Anticommutation bounds for Ising bonds with mixed axes in a field on a ring of 4 diamonds

With Pauli matrices X, Y, Z on 12 sites, H is the sum of
−3XᵢXⱼ on i–j = 2–3, 5–6, 8–9, 11–12
−3ZᵢZⱼ on i–j = 1–2, 1–3, 1–11, 1–12, 2–4, 3–4, 4–5, 4–6, 5–7, 6–7, 7–8, 7–9, 8–10, 9–10, 10–11, 10–12
−2Zᵢ on every site
Bound its lowest eigenvalue E₀.

Bounds, including those on the stars' eigenvalues, are rounded outwards (lower ones down, upper ones up). Percentages come from the printed bounds.

The 32 terms alone give E₀ ≥ −20×3 − 12×2 = −84. If strings P anticommute in pairs, (Σ cP)² = Σ c². Split H into such groups, and add up their minima:
  −3X₂X₃ − 3Z₁Z₂ ≥ −√18
  −3X₅X₆ − 3Z₄Z₅ ≥ −√18
  −3X₈X₉ − 3Z₇Z₈ ≥ −√18
  −3X₁₁X₁₂ − 3Z₁Z₁₁ ≥ −√18
  the 24 terms left, one by one, ≥ −60
So E₀ ≥ −4×√18 − 12×3 − 12×2 ≥ −76.971.

Halving some terms between two groups does better:
  −1.5X₂X₃ − 3Z₁Z₂ ≥ −√11.25
  −1.5X₂X₃ − 3Z₁Z₃ ≥ −√11.25
  −1.5X₅X₆ − 3Z₅Z₇ ≥ −√11.25
  −1.5X₅X₆ − 3Z₆Z₇ ≥ −√11.25
  −1.5X₈X₉ − 3Z₇Z₉ ≥ −√11.25
  −1.5X₈X₉ − 3Z₈Z₁₀ ≥ −√11.25
  −1.5X₁₁X₁₂ − 3Z₁Z₁₂ ≥ −√11.25
  −1.5X₁₁X₁₂ − 3Z₁₀Z₁₂ ≥ −√11.25
  the 20 terms left, one by one, ≥ −48
So E₀ ≥ −8×√11.25 − 8×3 − 12×2 ≥ −74.833.

Or split H into stars, each with the field on a site and half of each of its bonds. Their lowest eigenvalues are at least −8 for {1,4,7,10} and −5.221 for {2,3,5,6,8,9,11,12}, so E₀ ≥ −73.768.

From above, take a stabilizer state with Z₁ = Z₂ = Z₃ = Z₄ = Z₅ = Z₆ = Z₇ = Z₈ = Z₉ = Z₁₀ = Z₁₁ = Z₁₂ = +1. Then Z₁Z₂ = Z₁·Z₂ = +1, Z₁Z₃ = Z₁·Z₃ = +1, Z₁Z₁₁ = Z₁·Z₁₁ = +1, Z₁Z₁₂ = Z₁·Z₁₂ = +1, Z₂Z₄ = Z₂·Z₄ = +1, Z₃Z₄ = Z₃·Z₄ = +1, Z₄Z₅ = Z₄·Z₅ = +1, Z₄Z₆ = Z₄·Z₆ = +1, Z₅Z₇ = Z₅·Z₇ = +1, Z₆Z₇ = Z₆·Z₇ = +1, Z₇Z₈ = Z₇·Z₈ = +1, Z₇Z₉ = Z₇·Z₉ = +1, Z₈Z₁₀ = Z₈·Z₁₀ = +1, Z₉Z₁₀ = Z₉·Z₁₀ = +1, Z₁₀Z₁₁ = Z₁₀·Z₁₁ = +1 and Z₁₀Z₁₂ = Z₁₀·Z₁₂ = +1. The other 4 terms average 0, as each anticommutes with one of these (X₂X₃ with Z₂, X₅X₆ with Z₅, X₈X₉ with Z₈, X₁₁X₁₂ with Z₁₁). So E₀ ≤ −16×3 − 12×2 = −72.

A Lanczos vector on 4096 states certifies E₀ ≤ −73.11528. Relative to that upper bound, the groups are 2.3% off, the stars 0.89% and the stabilizer state 1.5%. A moment bound minimizes ⟨H⟩ requiring only ⟨O†O⟩ ≥ 0, for O in the span of 1 and:
  the 36 single Paulis (11 moments after symmetry): E₀ ≥ −74.953, 2.5% off
  the 32 terms, knowing only which anticommute (Lovász): E₀ ≥ −73.1153, <0.001% off
  the terms, with their true products (31 moments): E₀ ≥ −73.1153, <0.001% off
  + all strings on a site or bond (59 moments, 0.2 s): E₀ ≥ −73.1153, <0.001% off
  + products of touching terms (90 moments, 0.3 s): E₀ ≥ −73.1153, <0.001% off
  + products of any two terms (368 moments, 25 s): E₀ ≥ −73.1153, <0.001% off

Uncertified means of each type of term:
term | Lovász | last relaxation | a ground state
XX | 0.184 | 0.184 | 0.184
ZZ | 0.983 | 0.983 | 0.983
Z | 0.989 | 0.989 | 0.989